The Lipkin–Meshkov–Glick model with 30 fermions: bounds from sums of squares

30 fermions occupy two 30-fold levels a distance 50 apart, in the multiplet of largest quasi-spin. They have the pair-scattering term −(S₊² + S₋²)/2 and an exchange term −0.5 (S_x² + S_y²). On the 31 states of S = 15, with [S_x, S_y] = iS_z,
H = −1.5 S_x² + 0.5 S_y² + 50 S_z.
Bound the lowest eigenvalue E.

Bounds are rounded outwards (lower ones down, upper ones up). Gaps and percentages come from the printed numbers, unless stated otherwise.

A coherent state along the unit vector n has ⟨S_x²⟩ = 217.5 n_x² + 7.5, so ⟨H⟩ = −326.25 n_x² + 108.75 n_y² + 750 n_z − 7.5. At n = (0, 0, −1), E ≤ −757.50. At the unrounded minimum the curvatures of ⟨H⟩/S are 6.500 and 64.50, so harmonic fluctuations would lower its −757.500 by (√64.50 − √6.500)²/4, to −765.012 (uncertified). With m the projection on the unrounded best n, the states m = 14 and 13 lie 35.5 and 72.0 above m = 15, and |⟨15|H|13⟩| ≈ 20.9. Mixing m ≥ 13 gives E ≤ −763.105, m ≥ 11 gives E ≤ −764.283, m ≥ 7 gives E ≤ −764.534 and m ≥ −1 gives E ≤ −764.537.

Berezin–Lieb. H is an integral over coherent-state projectors, which resolve the identity, of a function found by S_x → 16 n_x and S_x² → 16·16.5 n_x² − 8. So E is at least that function's minimum on the sphere. The function is −396 n_x² + 132 n_y² + 800 n_z + 8. Adding 396 (n² − 1) and completing squares, E ≥ 8 − 396 − 400²/396 ≥ −792.05.

Real squares. Adding 1.6 times the Casimir S_x² + S_y² + S_z² = 240 gives H + 384 = 0.1 S_x² + 2.1 S_y² + 1.6 S_z² + 50 S_z. Completing each square, E ≥ −384 − 25²/1.6 ≥ −774.63. Equality would need the sharp values S_x = 0, S_y = 0 and S_z ≈ −15.6, against ΔS_x ΔS_y ≥ |⟨S_z⟩|/2 ≈ 7.8.

Complex squares are positive too, and bring in the commutators:
A = 0.2 S_x − 0.66 iS_y, A†A = 0.04 S_x² + 0.4356 S_y² + 0.132 S_z,
B = 1.7 S_z + 24.67, B†B = 2.89 S_z² + 83.878 S_z + 608.6089.
With 1.7 times the Casimir,
H + 408 = 0.2 S_x² + 2.2 S_y² + 1.7 S_z² + 50 S_z = A†A/0.2 + B†B/1.7 + r S_y² − 24.67²/1.7,
where r = 2.2 − 0.66²/0.2 ≈ 0.022 > 0. So E ≥ −408 − 24.67²/1.7 ≥ −766.01.

Diagonalization gives E ≤ −764.53752, which is about 7.04 below the best coherent state's −757.500. Gaps are shares of that 7.04. The ground state's unrounded moments give ⟨A†A/0.2⟩ ≈ 0.29, ⟨B†B/1.7⟩ ≈ 1.1 and ⟨r S_y²⟩ ≈ 0.062. The harmonic estimate is too low by 6.7%. The best sums of squares of polynomials of degree d in the spin give these bounds, beside the (uncertified) moments of their dual solutions. Each row has its own certificate, which isn't printed, so d = 1 can beat the rounded squares above.
d | operators | E ≥ | gap | ⟨S_x²⟩ | ⟨S_y²⟩ | ⟨S_z²⟩ | ⟨S_z⟩ | time
1 | 4 | −765.94173 | 20% | 24.75 | 2.15 | 213.10 | −14.60 | 20 ms
2 | 9 | −764.53835 | 0.012% | 19.44 | 2.81 | 217.74 | −14.74 | 60 ms
3 | 16 | −764.53753 | 0.00014% | 19.43 | 2.81 | 217.75 | −14.74 | 0.2 s
exact | – | −764.53753 | – | 19.43 | 2.81 | 217.75 | −14.74 | –

For other spins, with the linear terms multiplied by S/15, the energy, that scale and each method's gap are below. The row S = 15 uses the figures above, and the others unrounded ones.
S | E ≤ | scale | Berezin–Lieb | real squares | d = 1 | d = 2
7/2 | −43.74 | 1.16 | 702% | 220% | 71% | ≤0.01%
15/2 | −194.35 | 3.11 | 468% | 169% | 36% | 0.013%
15 | −764.53 | 7.04 | 391% | 143% | 20% | 0.012%
30 | −3030.23 | 15.2 | 357% | 127% | 11% | ≤0.01%
60 | −12061.96 | 32.0 | 337% | 118% | 6.0% | ≤0.01%